One proton and four neutrons in the 0h11/2 shell with a delta force: bounds on the lowest I = 25/2, T = 3/2 level

One proton and four neutrons occupy one j = 11/2 orbit, a finite basis of 24 states. In MeV,
H = −2 n₀ − 1.53 n₁ − 0.49 n₂ − 0.64 n₃ − 0.26 n₄ − 0.48 n₅ − 0.16 n₆ − 0.45 n₇ − 0.11 n₈ − 0.53 n₉ − 0.06 n₁₀ − 0.99 n₁₁,
where n_J counts the pairs of angular momentum J = 0, …, 11 (isospin 1 for even J, 0 for odd). The pair energies are those of an attractive contact force whose spin-triplet strength is 1.5 times its singlet strength, scaled and rounded. Bound E, the lowest of the 15 levels with total spin I = 25/2 and isospin T = 3/2.

Bounds are rounded outwards (lower ones down, upper ones up), and the certificate's collected terms down. Gaps and percentages come from the printed numbers.

⟨H⟩ depends only on the mean n_J ≥ 0, so minimizing it under any conditions that every state obeys bounds E from below. There are 5·4/2 = 10 pairs, so E ≥ 10·(−2) = −20. Written as a sum over pairs, T² fixes Y = n₀ + n₂ + n₄ + n₆ + n₈ + n₁₀ at T(T + 1)/2 + 3·5·3/8 = 15/2. Likewise I² fixes X = 2 n₁ + 6 n₂ + 12 n₃ + 20 n₄ + 30 n₅ + 42 n₆ + 56 n₇ + 72 n₈ + 90 n₉ + 110 n₁₀ + 132 n₁₁ at I(I + 1) + 5·3·j(j + 1) = 675/4 + 2145/4 = 705. These sum rules give −10.87, at n₀ = 45/11, n₁₀ = 75/22 and n₁₁ = 5/2.

The square of the rank-k multipole operator (k = 2, …, 11) can't be negative. Recoupled into pairs, it is G_k = 5 + 2 Σ R_k(J) n_J ≥ 0, with R_k(J) = −12(−1)^J{11/2 11/2 J; 11/2 11/2 k} (a 6j symbol). The isovector one (k ≥ 1) is G′_k = 15 + 2 (Σ_(J even) − 3 Σ_(J odd)) R_k(J) n_J ≥ 0. The SO(5) quasi-spin Casimir gives n₀ = [(5 − v)(25 − v)/4 + t(t + 1) − 15/4]/12 at seniority v and reduced isospin t. State counting allows (v, t) = (3, 1/2) and (5, 3/2), with n₀ = 2/3 and 0, so n₀ ≤ 2/3.

Of these 22 inequalities the minimum violates eight. Each step imposes the violated one that raises the bound most. Only the closest runners-up are named, and bounds come from the unrounded minima.
1. Imposing n₀ ≤ 2/3 gives E ≥ −5.79, at n₀ = 2/3, n₁ = 5/2, n₂ ≈ 0.4968 and n₁₀ ≈ 6.337. In its place, G₅ (which was −5.1) would give −8.71, G₃ (which was −4.3) would give −8.96 and G₇ (which was −3.6) would give −9.07.
2. G₃ = 5 − (6006 n₀ + 4998 n₁ + 3198 n₂ + 1006 n₃ − 1058 n₄ − 2450 n₅ − 2730 n₆ − 1722 n₇ + 294 n₈ + 2358 n₉ + 2574 n₁₀ − 2178 n₁₁)/3003 is −6.45 there. Imposing G₃ ≥ 0 gives E ≥ −5.67, at n₀ = 2/3, n₂ ≈ 3.23, n₆ ≈ 0.594, n₁₀ ≈ 3.01 and n₁₁ = 5/2. In its place, G₅ (which was −3.4) would give −5.78 and G′₄ (which was −0.26) would give −5.79.
3. G′₁ = 15 − (286 n₀ − 834 n₁ + 262 n₂ − 714 n₃ + 206 n₄ − 498 n₅ + 118 n₆ − 186 n₇ − 2 n₈ + 222 n₉ − 154 n₁₀ + 726 n₁₁)/143 is −2.2 there. Imposing G′₁ ≥ 0 gives E ≥ −5.64, at n₀ = 2/3, n₁ ≈ 0.151, n₂ ≈ 2.93, n₆ ≈ 0.764, n₁₀ ≈ 3.14 and n₁₁ ≈ 2.35. In its place, G₁₁ (which was −0.27) would give −5.66.
Now all 22 hold. For a certificate, subtract the conditions with rounded multipliers, collect terms, and give all 10 pairs the lowest coefficient:
H ≥ H − 1.397 (2/3 − n₀) − 0.09524 G₃ − 0.01377 G′₁ − 1.074 (Y − 15/2) − 0.003559 (X − 705)
≥ 8.9500 − 1.4590 n₀ − 1.4590 n₁ − 1.4588 n₂ − 0.7196 n₃ − 1.4189 n₄ − 0.7125 n₅ − 1.4587 n₆ − 0.7219 n₇ − 1.4312 n₈ − 0.7542 n₉ − 1.4587 n₁₀ − 1.4590 n₁₁
≥ 8.9500 − 10·1.4590 ≥ −5.64.
Leaving out one group at a time, the linear program falls to −7.56 without seniority, to −5.79 without the odd-rank G_k and to −5.66 without the G′_k, and can spare the even-rank G_k.

Trial states in this sector bound E from above. One of greatest G₂, with n_J ≈ 0.12, 0.21, 1.38, 0.23, 0.99, 0.08, 0.85, 0.15, 1.39, 0.43, 2.77, 1.40, gives E ≤ −3.82. The best I = 25/2, T = 3/2 vector in 70 determinants (20 ms), with n_J ≈ 0.55, 0.20, 0.54, 0.08, 1.01, 0.12, 1.12, 0.55, 1.83, 0.19, 2.45, 1.37, gives E ≤ −4.26. The best vector's excess of 1.38 MeV over −5.64 comes from the certificate's terms (multiplier times value in the unrounded state), led by 0.7371·0.546 for n₇ (29%), 0.09524·3.33 for G₃ (23%), 1.397·0.116 for (2/3 − n₀) (12%), 0.7048·0.189 for n₉ (10%) and 0.01377·8.62 for G′₁ (9%).

For O of the form a†a†a† (T1) or a†a†a (T2), the three-body terms of O†O + OO† ≥ 0 cancel, which leaves 61 matrix conditions on the n_J, of size ≤ 12. Step 3 violates eleven, above all T2 at rank 11/2 and isospin 1/2. That one implies −53 n₀ + 187 n₁ − 31 n₂ + 117 n₃ + 3 n₄ + 71 n₅ + 16 n₆ + 39 n₇ + 21 n₈ + 2 n₉ + 25 n₁₀ − 28 n₁₁ ≥ 0, where step 3 has −73, and this cut alone gives −5.60. With all 61, a minimum (uncertified) has n_J ≈ 0.67, 0.40, 1.92, 0.00, 0.64, 0.00, 0.51, 0.00, 0.84, 0.00, 2.91, 2.10.
conditions | E ≥ | gap | time
sum rules | −10.87 | 565% | <1 ms
linear program | −5.64 | 118% | 2 ms
+ T1 | −5.64 | 118% | 30 ms
+ T2 | −5.49 | 105% | 80 ms
Gaps to the upper bound are shares of the 1.17 MeV of binding below −3.09, the mean energy of all T = 3/2 states. So −5.49 ≤ E ≤ −4.26 MeV, with the lower bound from the T2 row, whose own certificate isn't printed.

For 5 nucleons and I = 25/2, each isospin has its own value of Y, and so its own two lower bounds and upper bound:
T | levels | linear program | + T1, T2 | E ≤
1/2 | 25 | −7.60 | −7.31 | −5.64
3/2 | 15 | −5.64 | −5.49 | −4.26
5/2 | 2 | −1.82 | −1.68 | −1.47
This proves that T = 1/2 lies lowest, by at least 0.15 MeV.